Ising model on the square lattice: how to share the energy among clusters

The infinite square lattice consists of the integer points (x, y), with metric R² = x² + y². Each site has a spin σ = ±1, and H = Σ J σᵢσⱼ − Σ h σᵢ, counting each pair once, with couplings labelled by symmetry class.

class | R² | example | pairs per site
1 | 1 | (0,0) to (1,0) | 2
3 | 4 | (0,0) to (2,0) | 2

Bound the ground-state energy per site, E₀, for (J₁, J₃, h) = (4, 1, 5), (6, 1, 18) and (−3, 3, 2).

With spatial averages M = ⟨σ⟩ and C = ⟨σᵢσⱼ⟩, the energy per site is E = 2J₁C₁ + 2J₃C₃ − hM. If a cluster's energy ε averages to E over its symmetry images, then E₀ ≥ min ε. Equal shares divide each coefficient by the number of such terms in the cluster. Optimized shares, from a linear program, move weight between terms that are congruent under the lattice's symmetries. Consistent marginals also allow differences of congruent products that are not in H, which average to zero too. Every bound is checked exactly on all states. The clusters need not be nested, and a site's letter also stands for its value.

sites | cluster | terms in M, C₁, C₃ | states up to symmetry
5 | a (0,−1), b (−1,0), c (0,0), d (1,0), e (0,1) | 5, 4, 2 | 12
6 | a (0,0), b (2,0), c (0,1), d (2,1), e (0,2), f (2,2) | 6, 4, 5 | 24
9 | a (0,0), b (1,0), c (2,0), d (0,1), e (1,1), f (2,1), g (0,2), k (1,2), l (2,2) | 9, 12, 6 | 102
10 | a (−1,0), b (0,0), c (1,0), d (2,0), e (3,0), f (−1,2), g (0,2), k (1,2), l (2,2), m (3,2) | 10, 8, 11 | 288
13 | a (1,−1), b (0,0), c (1,0), d (2,0), e (−1,1), f (0,1), g (1,1), k (2,1), l (3,1), m (0,2), o (1,2), p (2,2), r (1,3) | 13, 16, 10 | 1236

The 5-site cluster can be checked by hand. The table below lists its states up to symmetry, with their sums of the terms in M, C₁, C₃, and their energies.
For (4, 1, 5), equal shares for (M, C₁, C₃) are (−1, 2, 1), which gives ε₁ ≥ −9. Adding (3/8)(a + b + d + e) − (3/2)c, which averages to 0, gives ε₁′ ≥ −6.
For (6, 1, 18), equal shares are (−18/5, 3, 1), which gives ε₂ ≥ −104/5. Adding (19/15)(a + b + d + e) − (76/15)c, which averages to 0, gives ε₂′ ≥ −32/3.
For (−3, 3, 2), equal shares are (−2/5, −3/2, 3), which gives ε₃ ≥ −32/5. Adding −(1/10)(a + b + d + e) + (2/5)c, which averages to 0, gives ε₃′ ≥ −6.

abcde | sums of its terms | ε₁ | 4ε₁′ | 5ε₂ | 3ε₂′ | 10ε₃ | ε₃′
+++++ | 5, 4, 2 | 5 | 20 | −20 | −12 | −20 | −2
++++− | 3, 2, 0 | 1 | 1 | −24 | −22 | −42 | −4
+++−− | 1, 0, −2 | −3 | −18 | −28 | −32 | −64 | −6
++−++ | 3, −4, 2 | −9 | −24 | −104 | −32 | 108 | 10
++−+− | 1, −2, 0 | −5 | −11 | −48 | −6 | 26 | 2
++−−− | −1, 0, −2 | −1 | 2 | 8 | 20 | −56 | −6
+−+−+ | 1, 0, 2 | 1 | −2 | −8 | −20 | 56 | 6
+−+−− | −1, −2, 0 | −3 | −21 | −12 | −30 | 34 | 4
+−−−+ | −1, 0, 2 | 3 | 18 | 28 | 32 | 64 | 6
+−−−− | −3, 2, 0 | 7 | 31 | 84 | 58 | −18 | −2
−−+−− | −3, −4, 2 | −3 | −24 | 4 | −28 | 132 | 14
−−−−− | −5, 4, 2 | 15 | 60 | 160 | 96 | 20 | 2

For (4, 1, 5), take σ = −1 only where x + y ≡ 0 mod 2 (2-site √2×√2 cell). Its moments (M, C₁, C₃) are (0, −1, 1), so E₀ ≤ −6. The table gives a lowest state of each cluster under equal shares, and its lower bounds. Gaps, in brackets, are relative to the ordering energy (a uniformly random configuration’s energy minus this one’s), 6. Consistent marginals gain nothing over optimized shares on these clusters.

sites | lowest state | equal | optimized
5 | ++−++ | −9 (50%) | −6
6 | +−−++− | −42/5 (40%) | −6
9 | +−+−+−+−+ | −59/9 (9.3%) | −6
10 | +−+−+−+−+− | −86/11 (30%) | −6
13 | ++−++−+−++−++ | −103/13 (32%) | −6

So E₀ = −6. On 5 sites equal shares pick ++−++, which, averaged over the cluster's symmetries, gives ⟨c⟩ = −1 but ⟨a⟩ = 1, although these are congruent.

For (6, 1, 18), take σ = −1 only where x − y ≡ 0 mod 3 (3-site cell). Its moments are (1/3, −1/3, −1/3), so E₀ ≤ −32/3. Gaps, in brackets, are relative to the ordering energy, 32/3. Consistent marginals gain nothing over optimized shares on these clusters.

sites | lowest state | equal | optimized
5 | ++−++ | −104/5 (95%) | −32/3
6 | ++−−++ | −16 (50%) | −32/3
9 | +−+−+−+−+ | −12 (13%) | −32/3
10 | +−+−++−+−+ | −68/5 (28%) | −32/3
13 | ++−++−+−++−++ | −220/13 (59%) | −32/3

So E₀ = −32/3.

For (−3, 3, 2), take σ = −1 only where x − y ≡ 0, 1 mod 4 (4-site cell). Its moments are (0, 0, −1), so E₀ ≤ −6. Gaps, in brackets, are relative to the ordering energy, 6. Consistent marginals gain nothing over optimized shares on these clusters.

sites | lowest state | equal | optimized
5 | +++−− | −32/5 (6.7%) | −6
6 | +−+−+− | −36/5 (20%) | −6
9 | ++−++−−−+ | −56/9 (3.7%) | −6
10 | +++−−−−−++ | −75/11 (14%) | −6
13 | +++−++−−+−−++ | −84/13 (7.7%) | −6

So E₀ = −6.

The linear programs for the two largest clusters took 0.1 s on 10 sites and 0.7 s on 13 sites.